Delsarte–Yudin bounds for 91 particles on the sphere S⁴ with the exponential repulsion exp(−5r)

N = 91 classical particles lie on the unit sphere in ℝ⁵, and r is the chord between two. The energy E sums exp(−5r) over all 4095 pairs, and E₀ is its minimum.

Bounds are rounded outwards (lower ones down, upper ones up). Gaps come from the printed bounds, and shares of the gap are rounded so that they add up.

Write exp(−5r) as f(t), with t = x·y = 1 − r²/2. The zonal polynomials of S⁴ are P₁ = t, P₂ = (5t² − 1)/4, P₃ = (7t³ − 3t)/4, P₄ = (21t⁴ − 14t² + 1)/8, P₅ = (33t⁵ − 30t³ + 5t)/8, P₆ = (429t⁶ − 495t⁴ + 135t² − 5)/64, P₇ = (715t⁷ − 1001t⁵ + 385t³ − 35t)/64, … By the addition theorem, each structure factor S_k = 1 + (2/91) Σ_pairs P_k(t) is a sum of squares. For h = Σ c_k P_k,
E = 4140.5 c₀ − 45.5 h(1) + Σ_pairs (f − h) + 45.5 Σ_(k≥1) c_k S_k,
so E₀ ≥ 4140.5 c₀ − 45.5 h(1) if h ≤ f and c₁, c₂, … ≥ 0.

Where should h touch f? The uniform moments are ⟨t^j⟩ = 0, 1/5, 0, 3/35, 0, 1/21, 0, 1/33, … If S₁ to S_m vanished, a particle's 90 partners would have Σ t^j = 91⟨t^j⟩ − 1 = −1, 86/5, −1, 34/5, −1, 10/3, −1, 58/33, … up to j = m. Rule m, the Gauss or Radau quadrature for these sums, puts w partners at each root t of a polynomial. As f's derivatives are nonnegative, its Hermite interpolant there is an h ≤ f. Each has c_k ≥ 0, and proves E₀ ≥ 45.5 Σ w f. The last column is the rule's own 1 + Σ w P_(m+1)(t), which no real configuration can make negative. All entries are calculated from the unrounded t and w.
m | polynomial | t (w) | f(t) | lower bound | S_(m+1)
1 | 90t + 1 | −0.011 (90) | 0.0008167 | 3.3 | −21
2 | (t + 1)(445t − 81) | −1 (14.71), 0.182 (75.29) | 4.540×10⁻⁵, 0.001670 | 5.74 | −23
3 | 425t² + 20t − 81 | −0.461 (43.72), 0.414 (46.28) | 0.0001943, 0.004452 | 9.76 | −9.1
4 | (t + 1)(567t² − 122t − 81) | −1 (4.25), −0.285 (50.48), 0.501 (35.27) | 4.540×10⁻⁵, 0.0003299, 0.006757 | 11.61 | −9.2
5 | 497t³ + 70t² − 193t − 10 | −0.673 (19.24), −0.051 (46.22), 0.584 (24.54) | 0.0001066, 0.0007103, 0.01043 | 13.234 | −3.8
6 | (t + 1)(183t³ − 21t² − 61t + 3) | −1 (1.52), −0.548 (25.92), 0.049 (41.89), 0.614 (20.66) | 4.540×10⁻⁵, 0.0001511, 0.001011, 0.01237 | 13.736 | −2.5
7 | 123t⁴ + 60t³ − 62t² − 20t + 3 | −0.816 (6.89), −0.414 (27.48), 0.115 (36.87), 0.628 (18.76) | 7.263×10⁻⁵, 0.0002228, 0.001290, 0.01341 | 13.912 | 1.6
At m = 8, the rule has a root outside (−1, 1). Rule 7 has S₉ = 5.4, S₁₀ = 0.34, S₁₁ = −2.4, S₁₂ = 1.5, S₁₃ = 1.4.

For an explicit h of degree 6, round the nodes to −1, −0.5, −0.5, 0, 0, 0.6, 0.6 (doubled where h is tangent). Calculated unrounded and shown to 7 decimals, f's divided differences are
order 0: 0.0000454, 0.0001733, 0.0001733, 0.0008493, 0.0008493, 0.0114229, 0.0114229
order 1: 0.0002559, 0.0005004, 0.001352, 0.0030028, 0.0176226, 0.0638559
order 2: 0.000489, 0.0017032, 0.0033017, 0.0243663, 0.0770555
order 3: 0.0012141, 0.0031971, 0.0191497, 0.0878153
order 4: 0.0019829, 0.0145023, 0.0624233
order 5: 0.0078246, 0.0435645
order 6: 0.0223374
h = 0.0000454 + 0.0002559(t + 1) + 0.000489(t + 1)(t + 0.5) + 0.0012141(t + 1)(t + 0.5)² + 0.0019829(t + 1)(t + 0.5)²t + 0.0078246(t + 1)(t + 0.5)²t² + 0.0223374(t + 1)(t + 0.5)²t²(t − 0.6)
= 0.0008493 + 0.0030028t + 0.0040015t² + 0.0037921t³ + 0.0187491t⁴ + 0.039097t⁵ + 0.0223374t⁶
= 0.0043204 + 0.0139368 P₁ + 0.0213234 P₂ + 0.022477 P₃ + 0.0169612 P₄ + 0.0094781 P₅ + 0.0033324 P₆.
Here f − h = (t + 1)(t + 0.5)²t²(t − 0.6)² f⁽⁷⁾(ξ)/5040 ≥ 0, h(1) = 0.0918293 and E₀ ≥ 13.71.

Rule 7 violates S₁₁ ≥ 0. Linear programs go further, with h ≤ f proved in interval arithmetic.
degree | k > 7 held at S_k ≈ 0 | nearest shells t (w) with w ≥ 0.01, uncertified | lower bound | next S_k ≤ −0.002 (k ≤ 24) | seconds
11 | 11 | −0.215 (17.25), 0.151 (31.65), 0.632 (18.21) | 13.941 | S₁₂ = −0.46 | 0.1
12 | 11, 12 | −0.175 (16.15), 0.156 (30.5), 0.632 (18.17) | 13.941 | – | 0.1

The best of 954 numerical descents has, numerically, 91 inequivalent sites, with t from −0.966 to 0.727. Its verified energy gives 13.941 ≤ E₀ ≤ 14.089. Random positions average 23.678, so the correlation energy (the amount that the upper bound saves) is 9.589. Relative to the correlation energy, the gap is 113% at degree 1, 87% at 2, 45% at 3, 26% at 4, 8.9% at 5, 3.7% at 6, 1.8% at 7, 1.5% at 11 and 1.5% at 12.

Of the remaining gap of 0.148, Σ (f − h) supplies 60.8% (all shares are uncertified, and from unrounded values). Here the trial's pairs are assigned to the relaxed optimum's nearest shell in t:
r | partners, relaxed | partners, trial | share of gap
0.858 | 18.2 | 18.99 | 44.2%
1.299 | 30.5 | 30.48 | 7.4%
1.533 | 16.1 | 15.49 | 0.8%
1.735 | 20.3 | 19.91 | 2.2%
1.923 | 4.91 | 5.12 | 6.2%
The S_k supply 39.2%, with 3.0% from those that the next table leaves out. Forbidding P_k at degree 12 adds the last column to the relative gap. A 0 means zero within the solvers' tolerance.
k | c_k | relaxed S_k | trial S_k | share of gap | loss
1 | 0.0151 | 0 | 1.5×10⁻⁷ | under 0.1% | 138%
2 | 0.0239 | 0 | 0.00038 | 0.3% | 101%
5 | 0.0145 | 0 | 0.0061 | 2.8% | 21%
6 | 0.00710 | 0 | 0.022 | 4.7% | 6.2%
7 | 0.00239 | 0 | 0.33 | 24.6% | 1.4%
8 | 0 | 2.2 | 2.6 | 0% | 0
9 | 0 | 4.0 | 2.6 | 0% | 0
10 | 0 | 0.24 | 0.48 | 0% | 0
11 | 0.000371 | 0 | 0.33 | 3.8% | 0.31%

No slack term can exceed the gap, so a ground state has every r ≥ 0.28 (by interval bounds on the last f − h; the trial's least is 0.739) and S₁ ≤ 0.148/(45.5c₁) ≤ 0.22, or |Σx| ≤ 4.5.